Weighted Anderson clusters for the spin-(2, 1, ½, ½) Heisenberg checkerboard ladder

Each cell n ∈ ℤ has spins aₙ, bₙ, cₙ and dₙ of lengths 2, 1, ½ and ½ (ħ = 1), and

H = Σₙ [aₙ·cₙ + bₙ·dₙ + cₙ·aₙ₊₁ + dₙ·bₙ₊₁ + aₙ·bₙ + cₙ·dₙ + 0.25 (aₙ·dₙ + bₙ·cₙ)].

Bound the ground-state energy per cell, e, by sharing each coupling among its copies in a finite cluster, equally and then optimally.

Gaps come from the printed, rounded bounds.

If the translates of K add up to H, then e is at least K's lowest level. All bounds are verified and rounded outwards. On the consecutive sites d₁, a₂, b₂, c₂, d₂, a₃ (written d₁…a₃), equal shares give

K = a₂·c₂ + b₂·d₂ + c₂·a₃ + d₁·b₂ + a₂·b₂ + c₂·d₂ + (1/4) (a₂·d₂ + b₂·c₂).

The lowest sectors of K begin at −4.886 for total spin ½ (14 multiplets), −5.376 for 3/2 (22), −5.862 for 5/2 (23) and −6.329 for 7/2 (19). So e ≥ −6.329.

On d₁…b₃, equal shares give

K = a₂·c₂ + b₂·d₂ + c₂·a₃ + (1/2) (d₁·b₂ + d₂·b₃ + a₂·b₂ + a₃·b₃) + c₂·d₂ + (1/4) (a₂·d₂ + b₂·c₂).

The lowest sectors of K begin at −5.271 for total spin ½ (36 multiplets), −5.913 for 3/2 (59), −6.3542 for 5/2 (64) and −5.283 for 7/2 (54). So e ≥ −6.355.

The lowest multiplet has ⟨d₁·b₂⟩ = −0.66 and ⟨d₂·b₃⟩ = −0.56; ⟨a₂·b₂⟩ = −2.49 and ⟨a₃·b₃⟩ = −2.83. To first order, moving part of a positive coupling to a copy with a higher mean raises the level, though the joint optimum need not follow this for every copy. Optimizing and rounding gives

K = a₂·c₂ + b₂·d₂ + c₂·a₃ + 0.7 d₁·b₂ + 0.3 d₂·b₃ + 0.8 a₂·b₂ + 0.2 a₃·b₃ + c₂·d₂ + 0.25 a₂·d₂ + 0.25 b₂·c₂.

The lowest sectors of K begin at −5.242 for total spin ½, −5.813 for 3/2, −6.3061 for 5/2 and −5.805 for 7/2. So e ≥ −6.307. This cluster's −6.305 in the table below uses the shares before rounding.

Matrix-product states of bond dimension χ give e ≤ −5.760 (χ = 2), −6.160 (χ = 4), −6.196 (χ = 8) and −6.199 (χ = 16 to 48). For 8 of the 15 clusters tried, picked by their results, the table has the lower bound with equal shares, that level's total spin, and the bound with optimized shares. A gap is the distance to −6.199 as a fraction of |e| ≈ 6.199.

cluster | spins | states | equal shares | total spin | gap | optimized | gap | time
d₁…a₃ | 6 | 600 | −6.329 | 7/2 | 2.1% | −6.329 | 2.1% | 0.03 s
b₁…d₂ | 7 | 720 | −6.884 | 0 | 11% | −6.757 | 9.0% | 0.1 s
c₁…a₃ | 7 | 1200 | −6.443 | 3 | 3.9% | −6.327 | 2.1% | 0.09 s
a₁…c₂ | 7 | 1800 | −6.571 | 3/2 | 6.0% | −6.417 | 3.5% | 0.1 s
d₁…b₃ | 7 | 1800 | −6.355 | 5/2 | 2.5% | −6.305 | 1.7% | 0.1 s
a₁…d₂ | 8 | 3600 | −6.523 | 2 | 5.2% | −6.286 | 1.4% | 0.3 s
d₁…d₃ | 9 | 7200 | −6.417 | 5/2 | 3.5% | −6.263 | 1.0% | 0.5 s
c₁…d₃ | 10 | 14400 | −6.465 | 2 | 4.3% | −6.262 | 1.0% | 1 s

So −6.262 ≤ e ≤ −6.199. The lower bound comes from the row c₁…d₃, by a separate certificate that is not printed. The cluster b₁…d₂, which cuts a₁·c₁, d₀·b₁, a₁·b₁, a₁·d₁ on the left and c₂·a₃, d₂·b₃ on the right, leaves an optimized gap of 0.558, which is 5.3 times the 0.106 of d₁…b₃, which cuts b₁·d₁, c₁·a₂, c₁·d₁, a₁·d₁ on the left and a₃·c₃, b₃·d₃, a₃·d₃, b₃·c₃ on the right. On a₁…d₂ optimizing gains 0.237. With the rest kept equal, reweighting aₙ·cₙ, bₙ·dₙ, aₙ·bₙ and cₙ·dₙ alone recovers 92% of the unrounded gain; aₙ·dₙ and bₙ·cₙ alone, 23% (separate gains need not add up).

On c₁…d₃, the rounded shares below, listed from left to right, prove e ≥ −6.264. This cluster's −6.262 in the table above uses the shares before rounding. At the optimum, some state of the lowest level gives all copies of a term one mean. The means are uncertified.

term | copies' means at equal shares | new shares | common mean at the optimum | trial state
aₙ·cₙ | −1.14, −1.43 | 0.93, 0.07 | −1.173 | −1.145
bₙ·dₙ | −0.57, −0.69 | 0.58, 0.42 | −0.607 | −0.576
cₙ·aₙ₊₁ | −1.42, −1.19 | 0.02, 0.98 | −1.217 | −1.194
dₙ·bₙ₊₁ | −0.70, −0.63 | 0.4, 0.6 | −0.640 | −0.634
aₙ·bₙ | −2.65, −2.62 | 0.49, 0.51 | −2.679 | −2.689
cₙ·dₙ | −0.31, −0.27, −0.30 | −0.01, 0.96, 0.05 | −0.293 | −0.297
aₙ·dₙ | 0.87, 0.97 | 0.08, 0.17 | 0.936 | 0.907
bₙ·cₙ | 0.42, 0.48 | 0.05, 0.2 | 0.448 | 0.436

With coupling J on aₙ·dₙ and bₙ·cₙ, the cluster d₁…b₃ has these rounded best shares. The upper bounds use χ ≤ 16.

J | equal-share bound | shares of dₙ·bₙ₊₁ | aₙ·bₙ | e ≥ | e ≤
0.125 | −6.527 | 0.7, 0.3 | 0.8, 0.2 | −6.483 | −6.368
0.375 | −6.187 | 0.8, 0.2 | 0.9, 0.1 | −6.132 | −6.033
0.5 | −6.025 | 0.8, 0.2 | 0.9, 0.1 | −5.962 | −5.871
0.75 | −5.794 | 0.5, 0.5 | 0.7, 0.3 | −5.696 | −5.571